Is Seidl's plan optimal for three electrons with a softened Coulomb repulsion?

On a continuous line, the unit cells from x = 0 to 8 have constant densities ρ = A 0.6, B 0.45, C 0.2, D 0.15, E 0.45, F 0.6, G 0.4, H 0.15. Pairs at distance d repel with w = 1/√(d² + 4). V is the least mean repulsion of any plan, a joint distribution of the 3 positions with density ρ.

Bounds on V are rounded outwards (lower ones down, upper ones up), and percentages come from the printed numbers. Numbers after “at least” are rounded down, and those after “within” up, as is the constant κ.

With ∫xρ = 11.05 and ∫x²ρ = 57.10, the mean d² of a pair is at most (57.10 − 122.1/3) = 16.4, which would need a fixed centre of mass. As w is falling and convex in d², V ≥ 0.664.

The running totals of ρ are 0.6, 1.05, 1.25, 1.4, 1.85, 2.45, 2.85, 3. Seidl's plan puts particles where they reach t, t + 1 and t + 2, for t uniform in (0, 1), moving linearly through
t | positions | repulsion, at the unrounded positions
0 | 0, 1.89, 5.25 | 0.797
0.05 | 0.08, 2, 5.33 | 0.796
0.25 | 0.42, 3, 5.67 | 0.784
0.4 | 0.67, 4, 5.92 | 0.796
0.45 | 0.75, 4.11, 6 | 0.797
0.6 | 1, 4.44, 6.38 | 0.785
0.85 | 1.56, 5, 7 | 0.777
1 | 1.89, 5.25, 8 | 0.705
Integrating over t gives V ≤ 0.7804443. The plan would be optimal if w were convex in d, but w is concave below d ≈ 1.41. The tangent at d = 2.55 stays under w down to 0, and using it on that stretch makes w convex and gives V ≥ 0.7774278. The two differ because neighbours come within 1.89.

A plan on cell centres becomes a continuous one, with the same distances, when all particles slide together across their cells. This one gives V ≤ 0.7956:
probability | cells | d | repulsion, rounded
0.05 | ABF | 1, 5, 4 | 0.44721 + 0.18570 + 0.22361 = 0.85652
0.2 | ACF | 2, 5, 3 | 0.35355 + 0.18570 + 0.27735 = 0.81660
0.15 | ADF | 3, 5, 2 | 0.27735 + 0.18570 + 0.35355 = 0.81660
0.2 | AEG | 4, 6, 2 | 0.22361 + 0.15811 + 0.35355 = 0.73527
0.2 | BEG | 3, 5, 2 | 0.27735 + 0.18570 + 0.35355 = 0.81660
0.05 | BEH | 3, 6, 3 | 0.27735 + 0.15811 + 0.27735 = 0.71281
0.05 | BFF | 4, 4, 0 | 0.22361 + 0.22361 + 0.50000 = 0.94722
0.1 | BFH | 4, 6, 2 | 0.22361 + 0.15811 + 0.35355 = 0.73527

For a lower bound, take any plan and round each coordinate up or down at random, independently and without bias, to a mesh of spacing h. That adds a variance of h²/6 on average, so if w″ ≤ κ the repulsion rises by at most κh²/6 for each pair, or κh²/2 in all. Here w″ peaks at d² = 6, and κ = 0.0253 suffices. Whatever the plan, each cell's weight goes equally to its ends, giving node occupations m. So for any potential u on the nodes, the rounded plan costs at least the mesh bound, Σmu + min(repulsion − Σu), minimized over all their configurations. For h = 1, with an optimal u rounded:
x = 0, 1, 2, 3, 4, 5, 6, 7, 8: m = 0.3, 0.525, 0.325, 0.175, 0.3, 0.525, 0.5, 0.275, 0.075; u = 0.1038, 0.2076, 0.2889, 0.2758, 0.2758, 0.3157, 0.225, 0.1038, 0
Rounded down, Σmu is 0.67181 and the minimum is 0.10817, with particles at 1, 5 and 7.

Finer meshes, with upper bounds from sliding plans across cells of side h (the best of which stands for V in gap/V), give
h | nodes | mesh bound | κh²/2, rounded up | V ≥ | V ≤ | gap/V | time
1 | 9 | 0.7799 | 0.0127 | 0.7672 | 0.7956 | 3.6% | 0.01 s
1/2 | 17 | 0.7789 | 0.0032 | 0.7757 | 0.7851 | 1.2% | 0.01 s
1/4 | 33 | 0.78021 | 0.00080 | 0.77941 | 0.78132 | 0.24% | 0.03 s
1/8 | 65 | 0.78040 | 0.00020 | 0.78020 | 0.78060 | 0.051% | 0.06 s
1/16 | 129 | 0.780386 | 0.000050 | 0.780336 | 0.780476 | 0.018% | 0.4 s
1/32 | 257 | 0.780399 | 0.000013 | 0.780386 | 0.780421 | 0.0045% | 2 s

In the finest mesh plan, particles come as close as 0.031, and the centre of mass has variance 0.54, against 0.56 in Seidl's. A particle's mean distance to its nearest neighbour, by its cell, is (uncertified)
cell | A | B | C | D | E | F | G | H
Seidl's plan | 2.78 | 3.26 | 2.25 | 2.29 | 1.94 | 2.60 | 1.94 | 2.38
mesh plan | 2.78 | 3.26 | 2.25 | 2.32 | 1.99 | 2.51 | 1.99 | 2.41

The best of these bounds are 0.780386 ≤ V ≤ 0.780421, so Seidl's plan is too high by at least 0.0029%. Changing the range in w = 1/√(d² + s), and taking the better of the mesh h = 1/16 and the bounds from Seidl's plan:
s | V ≥ | V ≤ | Seidl's plan | which is
0.25 | 0.9544 | 0.9545 | 0.9545 | optimal, as the tangent at d = 0.64 leaves w unchanged at all its distances
1 | 0.9075 | 0.9076 | 0.9076 | optimal, as the tangent at d = 1.28 leaves w unchanged at all its distances
9 | 0.65824 | 0.65829 | 0.66071 | too high by at least 0.36%
36 | 0.4232 | 0.4233 | 0.4277 | too high by at least 1.0%